Certifying the spin gap of a seven-site cluster with 13 bonds in the Hubbard model

The seven sites have one orbital each, and the 13 bonds are 1–2–…–7, 1–4, 1–7, 2–4, 2–6, 3–7, 4–7 and 5–7. The Hamiltonian is H = −t Σ hᵢⱼ + U Σ nᵢ↑nᵢ↓, where hᵢⱼ = Σσ (c†ᵢσ cⱼσ + h.c.) hops along a bond. Here t = 1 and U = 1, so energies are in units of t.

For six electrons in this finite lattice model, E(S) is the lowest energy with total spin S. Which spin lies lowest, and by how much?

Bounds are rounded outwards (lower ones down, upper ones up). Gaps and percentages come from the rounded numbers.

The one-electron levels are −3.861, −0.947, −0.190, 0, 0.606, 1.920 and 2.472, so six free electrons close a shell below a gap of 0.190. Site by site, the frontier orbitals are (0.09, −0.62, 0.09, 0.31, 0.18, −0.60, 0.33) at −0.190 and (0.71, 0, −0.71, 0, 0, 0, 0) at 0.

S | multiplets | free electrons | E(S) ≤ (numerical eigenvector)
0 | 490 | −10.00 | −8.7885
1 | 588 | −9.81 | −8.7763
2 | 140 | −8.25 | −7.5834
3 | 7 | −2.47 | −2.4717

The trial states suggest Δ = E(1) − E(0) ≈ 0.0122, but a positive lower bound on Δ needs a lower bound on E(1) above −8.7885. We minimize ⟨H⟩ over moments for which ⟨A†B⟩ is a positive semidefinite matrix, and verify the dual solution in interval arithmetic. The sector enters as ⟨A†Z⟩ = 0 for Z = Σnᵢ − 6 and the total Sᶻ − S and S⁺, which annihilate a multiplet's top state. Moments are averaged over the symmetry (1↔3). Rung 0 draws A and B from 1, cᵢσ, nᵢ, nᵢ↑nᵢ↓, cᵢ↑cᵢ↓ and the spins Sᵢ, and each later rung adds a family, all together with adjoints, spin-rotated images and i ↔ j.

rung | added | moments | seconds | E(0) ≥ | E(1) ≥ | Δ ≥ | Δ ≤
0 | – | 123 and 223 | 0.1 | −9.8305 | −9.8052 | −1.0167 | 1.0542
1 | nᵢ↓cᵢ↑ on the 7 sites | 170 and 317 | 0.2 | −9.0950 | −8.8809 | −0.0924 | 0.3187
2 | Sᶻᵢcⱼ↑ + S⁻ᵢcⱼ↓ on the 13 bonds | 495 and 1042 | 1.1 | −8.8731 | −8.8161 | −0.0276 | 0.0968
3 | Sᶻᵢcₖ↑ + S⁻ᵢcₖ↓ on the 8 pairs i, k two bonds apart | 755 and 1687 | 3.0 | −8.8233 | −8.7929 | −0.0044 | 0.0470
4 | c†ᵢσ cⱼσ′ and cᵢσ cⱼσ′ on the 13 bonds | 970 and 2268 | 9.6 | −8.8173 | −8.7876 | 0.0009 | 0.0410
5 | nᵢcⱼ↑ on the 13 bonds | 1421 and 3292 | 21 | −8.8068 | −8.7824 | 0.0061 | 0.0305

Rung 4 is the first to prove Δ > 0, and the last bracket is 200% as wide as the expected gap. For the other spins, rung 0 without the condition on S⁺ gives E(S) ≥ −8.2521 for all S ≥ 2. So the ground state is a singlet, and these bounds put every other spin at least 0.0061 higher. Here the sectors are small enough for verified Cholesky factorizations of H − E. With the numerical eigenvectors they give −8.7886 ≤ E(0) ≤ −8.7885 and −8.7764 ≤ E(1) ≤ −8.7763, so 0.0121 ≤ Δ ≤ 0.0123. The differences of each rung's two lower bounds, 0.2141, 0.0570, 0.0304, 0.0297 and 0.0244 from rung 1 on, are only estimates. At rung 3, a rotation-invariant mixture with only ⟨S²⟩ ≥ 2 has 755 moments and gives E(1) ≥ −8.8136, a loss of 0.0207. Keeping Sᶻ = 1 but dropping the condition on S⁺ gives −8.7929, with no loss at these digits.

Some uncertified moments at rung 5, beside the symmetry-averaged trial states', are:

moment | S = 0, optimum | S = 0, trial | S = 1, optimum | S = 1, trial
⟨Sᶻ₁⟩ | 0.000 | 0.000 | 0.261 | 0.261
⟨Sᶻ₂⟩ | 0.000 | 0.000 | 0.195 | 0.196
⟨Sᶻ₄⟩ | 0.000 | 0.000 | 0.034 | 0.034
⟨Sᶻ₅⟩ | 0.000 | 0.000 | −0.010 | −0.012
⟨Sᶻ₆⟩ | 0.000 | 0.000 | 0.205 | 0.206
⟨Sᶻ₇⟩ | 0.000 | 0.000 | 0.053 | 0.054
⟨h₁₂⟩ | 0.836 | 0.844 | 0.839 | 0.841
⟨h₁₄⟩ | 0.942 | 0.943 | 0.943 | 0.945
⟨h₁₇⟩ | 0.358 | 0.352 | 0.357 | 0.355
⟨h₂₄⟩ | 0.571 | 0.584 | 0.623 | 0.623
⟨h₂₆⟩ | 0.506 | 0.463 | 0.478 | 0.476
⟨h₄₅⟩ | 0.288 | 0.280 | 0.272 | 0.267
⟨h₄₇⟩ | 0.916 | 0.916 | 0.894 | 0.896
⟨h₅₆⟩ | 1.239 | 1.255 | 1.232 | 1.237
electrons per orbital at −0.947 | 1.963 | 1.971 | 1.969 | 1.974
electrons per orbital at −0.190 | 1.039 | 1.000 | 1.001 | 1.001
electrons per orbital at 0.000 | 0.961 | 1.000 | 1.000 | 1.000
electrons per orbital at 0.606 | 0.028 | 0.021 | 0.022 | 0.017

For other values of U the first rungs give these lower bounds on Δ.

U | E(0) ≤ | E(1) ≤ | difference | rung 1 | rung 2 | rung 3 | rung 4
−8 | −27.542 | −22.441 | 5.101 | 3.996 | 4.202 | 4.387 | 4.487
−2 | −13.393 | −12.360 | 1.033 | 0.742 | 0.826 | 0.920 | 0.966
2 | −7.977 | −7.927 | 0.050 | −0.298 | −0.067 | −0.007 | 0.003
4 | −6.815 | −6.704 | 0.111 | −0.683 | −0.150 | −0.041 | −0.025
8 | −5.536 | −5.405 | 0.131 | −1.057 | −0.285 | −0.136 | −0.110
16 | −4.503 | −4.410 | 0.093 | −1.225 | −0.406 | −0.232 | −0.187